Raising a 2-RDM bound without knowing the answer: 5 electrons in 5 orbitals of the radical cation of ethyl formate

C₃H₆O₂⁺, the radical cation of ethyl formate (SMILES CCOC=O, with its heavy atoms numbered from the left). Bond lengths in Å: O3–C4 1.29; C4–O5 1.21. We keep 5 electrons in 5 localized ROHF/6-31G orbitals of the doublet, and freeze the other 34. Filled in the mean field: 1 = σ(C4–O5), 2 = π(C4–O5). Half filled: 3 = p(O5). Empty: 4 = π*(O3–C4–O5), 5 = σ*(C4–O5).

H = Σ h_pq E_pq + ½ Σ (pq|rs)(E_pq E_rs − δ_qr E_ps), where E_pq = a_p†a_q + b_p†b_q, and a and b annihilate up and down electrons. Our bounds are for this finite model, defined by these rounded integrals, with h_pq = h_qp, (pq|rs) = (qp|rs) = (rs|pq) and all others zero. Repulsion integrals under 2 were replaced by their mean field. All energies are in millihartree.
h11 = −4440, h22 = −3483, h33 = −3328, h44 = −2327, h55 = −2582, h13 = −2, h15 = 471, h24 = −378, h34 = −5, h35 = 39
(11|11) = 918, (11|22) = 672, (11|33) = 640, (11|44) = 528, (11|55) = 763, (22|22) = 693, (22|33) = 623, (22|44) = 451, (22|55) = 592, (33|33) = 694, (33|44) = 400, (33|55) = 564, (44|44) = 543, (44|55) = 530, (55|55) = 699
(12|12) = 76, (13|13) = 59, (14|14) = 23, (15|15) = 175, (23|23) = 31, (24|24) = 102, (25|25) = 31, (34|34) = 8, (35|35) = 30, (45|45) = 38
(11|13) = 4, (11|15) = −99, (11|24) = 62, (11|35) = −6, (22|15) = −129, (22|24) = 132, (22|34) = 2, (22|35) = −12, (33|13) = −4, (33|15) = −154, (33|24) = 129, (33|34) = 4, (33|35) = −14, (44|13) = 4, (44|15) = 43, (44|23) = 2, (44|24) = −42, (44|34) = −2, (55|13) = 8, (55|15) = −48, (55|24) = 31, (55|35) = −6
(12|23) = −2, (12|25) = −23, (12|45) = −41, (13|15) = 3, (13|24) = −3, (13|35) = −36, (14|25) = −22, (14|45) = 16, (15|24) = −102, (15|34) = −3, (15|35) = 11, (23|34) = 14, (24|34) = 3, (24|35) = −8

We want a good lower bound on the energy E of the lowest doublet, and will compare with a trial state only at the end. The variational 2-RDM (two-electron reduced density matrix) lower bound, or bootstrap, is a semidefinite program. Its unknowns are the one- and two-body moments (expectation values), and it minimizes ⟨H⟩ under conditions that the true state meets. The moments that it finds, the minimizer, need not be those of any state. They can be taken real, and averaged over spin rotations. For an open shell, averaging over rotations makes the program smaller but the bound weaker. We start with the sum rules ⟨N⟩ = 5, ⟨E_pq N⟩ = 5⟨E_pq⟩ and ⟨S²⟩ = ¾, and with ⟨O†O⟩ ≥ 0 for every O that removes two electrons (the P condition), adds two (Q) or moves one (G). At each step we try further conditions, going on to larger ones, up to a limit, if none gains much. We shortlist them by their results, and from that list keep the cheapest that gains at least three quarters as much as the best.

For orbital 1, say, α1 = a1†a1, β1 = b1†b1, α1′ = 1 − α1, n1 = E11, m1 = 2 − n1, q1 = n1 − 1, S1 is its spin, and z1, s1 and d1 project on zero, single and double occupation. Numbers are computed in floating point unless they are called proved. Proved bounds are rounded outwards. Unproved energies and gains can be off by 1 in their last digit, as we round them so that they add up. Working uses the printed numbers, an expectation value given without working uses the unrounded moments, and a 0 may be a small number rounded.

Step 1. P, Q and G give −12631.702. We show a few of the moments, rounded, in units of 10⁻⁴.
moment | meaning | minimizer
m2 | holes in π(C4–O5) | 357
n4 | electrons in π*(O3–C4–O5) | 332
n5 | electrons in σ*(C4–O5) | 155
m2n4 | holes in π(C4–O5) times electrons in π*(O3–C4–O5) | 523
m1n5 | holes in σ(C4–O5) times electrons in σ*(C4–O5) | 241
m2n5 | holes in π(C4–O5) times electrons in σ*(C4–O5) | 124
S2·S4 | spin correlation of π(C4–O5) and π*(O3–C4–O5) | −60
S2·S3 | spin correlation of π(C4–O5) and p(O5) | 59
S3·S4 | spin correlation of p(O5) and π*(O3–C4–O5) | −57
E42² | a pair from π(C4–O5) to π*(O3–C4–O5) | −1788
E51E42 | electrons from σ(C4–O5) to σ*(C4–O5) and from π(C4–O5) to π*(O3–C4–O5) | 1551
E51² | a pair from σ(C4–O5) to σ*(C4–O5) | −1085

Erdahl's T1 condition is ⟨O†O + OO†⟩ ≥ 0 for any sum O of products of three annihilators. The three-body terms cancel. T2 is like T1, but for products of a creator followed by two annihilators. The negative eigenvalues of the whole T1 matrix, over spin orbitals, add up to −502 in those units, with most weight on products of the orbitals 234 (22%), 135 (17%), 235 (12%) and 125 (11%). Those of T2 add up to −2035, led by 2†15 (6%), 5†15 (5%), 4†15 (5%) and 5†35 (5%).

To find the numbered tests, we scan thousands of simple inequalities at the minimizer, and pick a few that it breaks, favouring short ones with a large estimated gain.

(1) The spin of σ*(C4–O5) can't pair fully with σ(C4–O5) and π*(O3–C4–O5) at once. They have spin j ≤ 1, and its product with a spin ½ is at least −(j + 1)/2. So S5·(S1 + S4) ≥ −s5.
⟨s5 + S1·S5 + S4·S5⟩ = 51 + (−35) + (−33) = −17, which is impossible.

(2) This tests the amplitude for moving an electron from σ(C4–O5) to σ*(C4–O5) with the T2 operators u = a3†a1a5, v = b3†a1b1 and w = b3†a5b5, writing (u,v) for ⟨u†v + vu†⟩.
(u,u) = ⟨α1α3′α5 + α1′α3α5′⟩ = ⟨¼ m1 + ¼ n5 + ¼ m1q3 − ¼ m1n5 − ¼ q3n5 − ⅓ S1·S3 + ⅓ S1·S5 − ⅓ S3·S5⟩ = ¼(150) + ¼(155) + ¼(4) − ¼(241) − ¼(7) − ⅓(−10) + ⅓(−35) − ⅓(−1) = 7.25
(v,v) = ⟨α1β1β3′ + α1′β1′β3⟩ = ⟨½ − ½ m1 − ½ q3 + z1 + ½ m1q3⟩ = 5000 − ½(150) − ½(20) + 38 + ½(4) = 4955
(w,w) = ⟨β3′α5β5 + β3α5′β5′⟩ = ⟨½ + ½ q3 − ½ n5 + d5 − ½ q3n5⟩ = 5000 + ½(20) − ½(155) + 52 − ½(7) = 4981
(u,v) = ⟨a5†b3†b1a3⟩ = ⟨⅙ E51 + ⅙ E51q3 + ⅓ E31E53⟩ = ⅙(−118) + ⅙(0) + ⅓(962) = 301
(u,w) = ⟨−a3†b5†b3a1⟩ = ⟨−⅙ E51 − ⅙ E51q3 − ⅓ E31E53⟩ = −⅙(−118) − ⅙(0) − ⅓(962) = −301
(v,w) = ⟨a5†b5†b1a1⟩ = ⟨½ E51²⟩ = ½(−1085) = −542.5
For O = 20u − v + w, (O,O) = 400(7.25) + 4955 + 4981 − 40(301) + 40(−301) − 2(−542.5) = −10159, which is impossible.

(3) The spin of p(O5) can couple to π(C4–O5) only while that holds one electron, and S2·S3 is −¾ in a singlet and ¼ in a triplet. So S2·S3 ≤ ¼ s2.
⟨¼ s2 − S2·S3⟩ = ¼(159) − 59 = −19.25, which is impossible.

T2′ extends T2 by letting each of its two squares add its own single annihilators, on any of the same orbitals, to O. Braces limit O to some orbitals. Three sets in braces give the orbitals for each of O's three factors. Doublet or quartet limits O to that spin.
A condition's cost is its number of Lagrange multipliers: one for an equation or inequality, and r(r + 1)/2 for each spin block with r rows, which makes 1000 for P, Q and G. Its least eigenvalue is that of its matrix at the current minimizer, in the moments' units, with a row for each distinct product of operators. Its gain is the rise in the bound when we add it and solve again.
To search for good orbitals for a type of condition, we estimate the gains of many choices, solve with up to three of the most promising, and list the best. Other candidates may just take the orbitals of a numbered test. In all we solve with 15 conditions, and list 10.
condition | cost | least eigenvalue | gain
(2) alone | 1 | – | 0.569
(3) alone | 1 | – | 0.065
(1) alone | 1 | – | 0.124
T1 on {3}{2,4}{2,4} | 11 | −55 | 0.739
(3) for every choice of orbitals | 20 | – | 0.106
(2) for every choice of orbitals | 30 | – | 0.569
(1) for every choice of orbitals | 30 | – | 0.252
T1 on {1,3,5} | 37 | −37 | 0.908
T2′ on {2}†{1}{5} | 37 | −5.7 | 0.047
quartet T2 on {1,3,5} | 45 | −16 | 0.506
We keep T1 on {3}{2,4}{2,4}, and the bound rises to −12630.963.

Step 2. From here on we mostly pick moments that have changed a lot, or that a test below depends on.
moment | meaning | last minimizer | minimizer
d5 | σ*(C4–O5) doubly occupied | 52 | 55
S1·S3 | spin correlation of σ(C4–O5) and p(O5) | −10 | 1
S1·S5 | spin correlation of σ(C4–O5) and σ*(C4–O5) | −35 | −38
S2·S3 | spin correlation of π(C4–O5) and p(O5) | 59 | 24
E41E52 | electrons from σ(C4–O5) to π*(O3–C4–O5) and from π(C4–O5) to σ*(C4–O5) | −277 | −251

The negative eigenvalues of T1 add up to −339, led by 135 (25%), 145 (13%), 125 (10%) and 115 (9%). Those of T2 add up to −1332, led by 5†15 (9%), 2†15 (8%), 5†35 (7%) and 3†15 (7%).

(4) W = S1·S5 − S2·S5 vanishes unless σ*(C4–O5) has an unpaired electron. If only orbital 1 has one too, W ≥ −¾, and if only 2 has, W ≥ −¼. If both have, W is 0 in the quartet and ±½√3 in the doublets. So, rounding down, W ≥ −⅞ s5.
⟨⅞ s5 + S1·S5 − S2·S5⟩ = ⅞(43) + (−38) − 17 ≈ −17.4, which is impossible.

(5) An odd number of electrons in σ(C4–O5) leaves a net spin. With Y = m1 − 1 and T = S1 + 2 S5, Y + 2Tz is odd, so its square is at least 1, and averaging over rotations gives 3Y² + 4T² ≥ 3.
⟨Y²⟩ = ⟨1 − m1 + 2 z1⟩ = 10000 − 151 + 2(36) = 9921
⟨T²⟩ = ⟨¾ s1 + 3 s5 + 4 S1·S5⟩ = ¾(79) + 3(43) + 4(−38) ≈ 36
⟨3Y² + 4T² − 3⟩ = 3(9921) + 4(36) − 30000 = −93, which is impossible.

We solve with 13 conditions, and list 8.
condition | cost | least eigenvalue | gain
(4) alone | 1 | – | 0.157
(5) alone | 1 | – | 0.036
(5) for every choice of orbitals | 20 | – | 0.036
T1 on {1,3,5} | 37 | −42 | 1.293
quartet T2 on {2,4,5}†{1,5}{4,5} | 45 | −16 | 0.743
T2′ on {3}†{1,5}{1,5} | 56 | −43 | 1.394
(4) for every choice of orbitals | 60 | – | 0.160
T1 on {1,5}{1,2,5}{2,3,5} | 146 | −42 | 1.684
The last addition has raised the gain of T1 on {1,3,5} from 0.908 to 1.293. We keep T1 on {1,3,5}, and the bound rises to −12629.670.

Step 3.
moment | meaning | last minimizer | minimizer
q3n5 | excess electrons in p(O5) times electrons in σ*(C4–O5) | 3 | 30
S1·S3 | spin correlation of σ(C4–O5) and p(O5) | 1 | −13
S3·S4 | spin correlation of p(O5) and π*(O3–C4–O5) | −61 | −41
S3·S5 | spin correlation of p(O5) and σ*(C4–O5) | 9 | −13
E52² | a pair from π(C4–O5) to σ*(C4–O5) | −557 | −763

The negative eigenvalues of T1 add up to −309, led by 125 (25%), 145 (13%), 135 (10%) and 115 (9%). Those of T2 add up to −1229, led by 4†15 (8%), 5†15 (8%), 3†15 (8%) and 2†15 (7%).

(6) An odd number of electrons in σ(C4–O5), p(O5) and σ*(C4–O5) leaves a net spin. With Y = m1 + q3 − n5 and T = S1 + S3 + S5, Y + 2Tz is odd, so 3Y² + 4T² ≥ 3.
⟨Y²⟩ = ⟨1 + m1 + n5 + 2 z1 − s3 + 2 d5 + 2 m1q3 − 2 m1n5 − 2 q3n5⟩ = 10000 + 138 + 141 + 2(39) − 9975 + 2(48) + 2(8) − 2(216) − 2(30) = 2
⟨T²⟩ = ⟨¾ s1 + ¾ s3 + ¾ s5 + 2 S1·S3 + 2 S1·S5 + 2 S3·S5⟩ = ¾(61) + ¾(9975) + ¾(44) + 2(−13) + 2(−37) + 2(−13) = 7434
⟨3Y² + 4T² − 3⟩ = 3(2) + 4(7434) − 30000 = −258, which is impossible.

(7) Let T = S1 + S5, the spin of σ(C4–O5) and σ*(C4–O5), and R = S − T. They must couple to spin ½, so T·S = ½(S² + T² − R²) is 0 if T² = 0, and otherwise has these ranges: T² = ¾, −¼ to ¾; T² = 2, −½ to 1. So T² + 3 T·S ≥ 0.
⟨T²⟩ = ⟨¾ s1 + ¾ s5 + 2 S1·S5⟩ = ¾(61) + ¾(44) + 2(−37) = 4.75
⟨T·R⟩ = ⟨S1·S2 + S1·S3 + S1·S4 + S2·S5 + S3·S5 + S4·S5⟩ = −31 + (−13) + 18 + 18 + (−13) + (−24) = −45
With T·S = T² + T·R, ⟨T² + 3 T·S⟩ = ⟨4 T² + 3 T·R⟩ = 4(4.75) + 3(−45) = −116, which is impossible.

We can ask that a few orbitals have a positive reduced density matrix, with only the electron numbers and spins that the other orbitals can complete. Its higher moments are new unknowns, shared with any other condition on those orbitals. A density matrix has a row for each allowed state. Higher moments are chosen to make the least eigenvalue as large as possible, even where kept conditions share them.
We solve with 14 conditions, and list 8.
condition | cost | least eigenvalue | gain
(6) alone | 1 | – | 0.500
(7) for every choice of orbitals | 10 | – | 0.515
quartet T2 on {1,3,5} | 45 | −17 | 0.576
T2′ on {3}†{1,5}{1,5} | 56 | −11 | 0.549
T1 on {1,5}{1,2,5}{2,3,5} | 146 | −11 | 0.432
density matrices of all pairs | 150 | −3.3 | 0.145
quartet T2 on {1,4,5}†{1,3,5}{2,3,5} | 171 | −19 | 0.836
T1 on {1,2,4,5} | 220 | −18 | 1.354
We keep T1 on {1,2,4,5}, and the bound rises to −12628.316.

Step 4.
moment | meaning | last minimizer | minimizer
m2 | holes in π(C4–O5) | 351 | 314
q3 | excess electrons in p(O5) | 23 | 2
q3n5 | excess electrons in p(O5) times electrons in σ*(C4–O5) | 30 | −1
S1·S5 | spin correlation of σ(C4–O5) and σ*(C4–O5) | −37 | −39
E21² | a pair from σ(C4–O5) to π(C4–O5) | 68 | 37

The negative eigenvalues of T1 add up to −173, led by 125 (15%), 135 (14%), 145 (13%) and 234 (13%). Those of T2 add up to −563, led by 3†15 (9%), 5†35 (7%), 5†15 (6%) and 5†25 (5%).

(8) This tests the amplitude for moving an electron from σ(C4–O5) to σ*(C4–O5) with the T2 operators u = b5†a1a5, v = b4†a1a4, w = b5†a3a5 and x = b3†a3a5.
(u,u) = ⟨α1α5β5′ + α1′α5′β5⟩ = ⟨½ n5 − d5 + ⅔ S1·S5⟩ = ½(144) − 39 + ⅔(−39) = 7
(v,v) = ⟨α1α4β4′ + α1′α4′β4⟩ = ⟨½ n4 − d4 + ⅔ S1·S4⟩ = ½(301) − 79 + ⅔(15) = 81.5
(w,w) = ⟨α3α5β5′ + α3′α5′β5⟩ = ⟨½ n5 − d5 + ⅔ S3·S5⟩ = ½(144) − 39 + ⅔(−10) ≈ 26.3
(x,x) = ⟨α3β3′α5 + α3′β3α5′⟩ = ⟨½ s3 + ⅔ S3·S5⟩ = ½(9993) + ⅔(−10) ≈ 4990
(u,v) = ⟨−a4†b5†b4a5⟩ = ⟨⅔ S4·S5⟩ = ⅔(−25) ≈ −16.7
(u,w) = ⟨a3†a1α5 − a3†a1β5⟩ = ⟨−⅙ E31n5 − ⅓ E51E35⟩ = −⅙(−9) − ⅓(24) = −6.5
(u,x) = ⟨−a3†b5†b3a1⟩ = ⟨−⅙ E51 − ⅙ E51q3 − ⅓ E31E53⟩ = −⅙(−122) − ⅙(0) − ⅓(636) ≈ −192
(v,w) = 0
(v,x) = 0
(w,x) = ⟨b5†b3 − b5†b3α3 − b5†b3α5⟩ = ⟨−½ E53n5 + ½ E53m3⟩ = −½(−2) + ½(−18) = −8
For O = 20u + 4v + 4w + x, (O,O) = 400(7) + 16(81.5) + 16(26.3) + 4990 + 160(−16.7) + 160(−6.5) + 40(−192) + 32(0) + 8(0) + 8(−8) ≈ −1941, which is impossible.

(9) This tests the amplitude for moving two electrons from π(C4–O5) and π*(O3–C4–O5) to σ(C4–O5) and σ*(C4–O5) with the T1 operators u = a1a3a5 and v = a2a3a4.
(u,u) = ⟨α1α3α5 + α1′α3′α5′⟩ = ⟨¼ m1 + ¼ n5 − ¼ m1q3 − ¼ m1n5 + ¼ q3n5 + ⅓ S1·S3 + ⅓ S1·S5 + ⅓ S3·S5⟩ = 0
(v,v) = ⟨α2α3α4 + α2′α3′α4′⟩ = ⟨¼ m2 + ¼ n4 − ¼ m2q3 − ¼ m2n4 + ¼ q3n4 + ⅓ S2·S3 + ⅓ S2·S4 + ⅓ S3·S4⟩ = 12
(u,v) = ⟨a1†a5†a4a2⟩ = ⟨⅙ E12E54 − ⅙ E52E14⟩ = 5
For O = 2u − v, (O,O) = 4(0) + 12 − 4(5) = −8, which is impossible.

The stability condition is ⟨[O†, [H, O]]⟩ ≥ 0 for every combination O of the E_pq, which keeps N and S and so can't lower the energy.
We solve with 26 conditions, and list 12. From a long list like this one we also drop some at random, but never the best of all.
condition | cost | least eigenvalue | gain
(8) alone | 1 | – | 0.092
(9) with any coefficients | 3 | −2.0 | 0.054
(8) with any coefficients | 10 | −4.9 | 0.160
T1 on {3}{1,2}{4,5} | 46 | −2.5 | 0.055
T2′ on {1,5}†{3}{1,5} | 115 | −6.3 | 0.211
T2 on {1,5}†{3,5}{1,3,5} | 157 | −6.5 | 0.225
quartet T2 on {1,4,5}†{1,3,5}{2,3,5} | 171 | −8.3 | 0.120
stability condition | 325 | – | 0.000
density matrices of {1,2,5}, {1,3,5}, {2,3,4} and {2,3,5} | 412 | −0.86 | 0.448
all of T1 | 875 | −21 | 0.578
T2 on {1,3,4,5}†{1,5}{2,3,5} | 1200 | −9.2 | 0.321
T2′ on {1,3,4,5}†{1,5}{1,2,3,5} | 1921 | −9.2 | 0.542
We keep the density matrices of {1,2,5}, {1,3,5}, {2,3,4} and {2,3,5}, and the bound rises to −12627.868.

Step 5.
moment | meaning | last minimizer | minimizer
m2n5 | holes in π(C4–O5) times electrons in σ*(C4–O5) | 100 | 87
S2·S3 | spin correlation of π(C4–O5) and p(O5) | 25 | 21
S3·S5 | spin correlation of p(O5) and σ*(C4–O5) | −10 | −6
E42² | a pair from π(C4–O5) to π*(O3–C4–O5) | −1703 | −1733
E21E54 | electrons from σ(C4–O5) to π(C4–O5) and from π*(O3–C4–O5) to σ*(C4–O5) | 192 | 200

The negative eigenvalues of T1 add up to −77, led by 234 (21%), 135 (20%), 235 (9%) and 134 (8%). Those of T2 add up to −250, led by 3†15 (9%), 5†35 (8%), 3†24 (6%) and 1†13 (5%).

Three-positivity is ⟨O†O⟩ ≥ 0 for every O with terms of degree one and three, with the three-body moments as new unknowns.
We solve with 8 conditions, and list 6.
condition | cost | least eigenvalue | gain
density matrices of all pairs | 150 | 0.16 | 0.000
stability condition | 325 | – | 0.000
all of T1 | 875 | −16 | 0.285
three-positivity on {1,2,3} | 1094 | −0.86 | 0.001
quartet T2 | 1275 | −7.0 | 0.252
all of T2 | 9150 | −18 | 0.522
We keep all of T2, and the bound rises to −12627.346.

We stop here, as the conditions have grown too costly.

How much is still missing? The bound has risen by 4.356, while the sum of T2's negative eigenvalues, in units of 10⁻⁴, has gone from −2035 to 0. But that sum can't see what T2 itself misses, so a small one doesn't mean a small gap. To know, we need an upper bound.
A configuration lists the number of electrons in each orbital. The upper bound comes from a trial state, here the lowest doublet eigenvector, at −12626.965. Its main configurations, with their weights rounded down, are 22100 97.5%, 20120 0.74%, 21110 0.66%, 11111 0.62%, 02102 0.26%, 12101 0.10%. So the gap was 4.737 and is now 0.381, with 92% of it closed.

These five additions cost 9830. Leaving out each addition in turn would lose 0.000, 0.000, 0.001, 0.003 and 0.522. So T1 on {1,3,5}, for one, could now be dropped. For comparison, P, Q and G would leave 0.773 with all of T1 at a cost of 875, or 0.111 with all of T2′ at a cost of 10455.

For the member of the multiplet with Sz = S, which S₊ annihilates, instead of the average over rotations, P, Q and G alone would cost 2795 and leave an energy gap of 0.969.

For the conditions that we kept, the Lagrange multipliers write H as a constant plus terms with nonnegative expectation values (a sum-of-squares certificate, too long to print). Rounding them and the trial state, checking in exact arithmetic and rounding the result outwards proves −12627.346 ≤ E ≤ −12626.964.
Evaluating the certificate in the trial state shows where the remaining gap is, rounded so as to add up: 0.011 in P, 0.001 in Q, 0.222 in G, 0.004 in T1 on {1,2,4,5}, 0.003 in the density matrices of {1,2,5}, {1,3,5}, {2,3,4} and {2,3,5} and 0.140 in all of T2. The other conditions have under 0.001 each.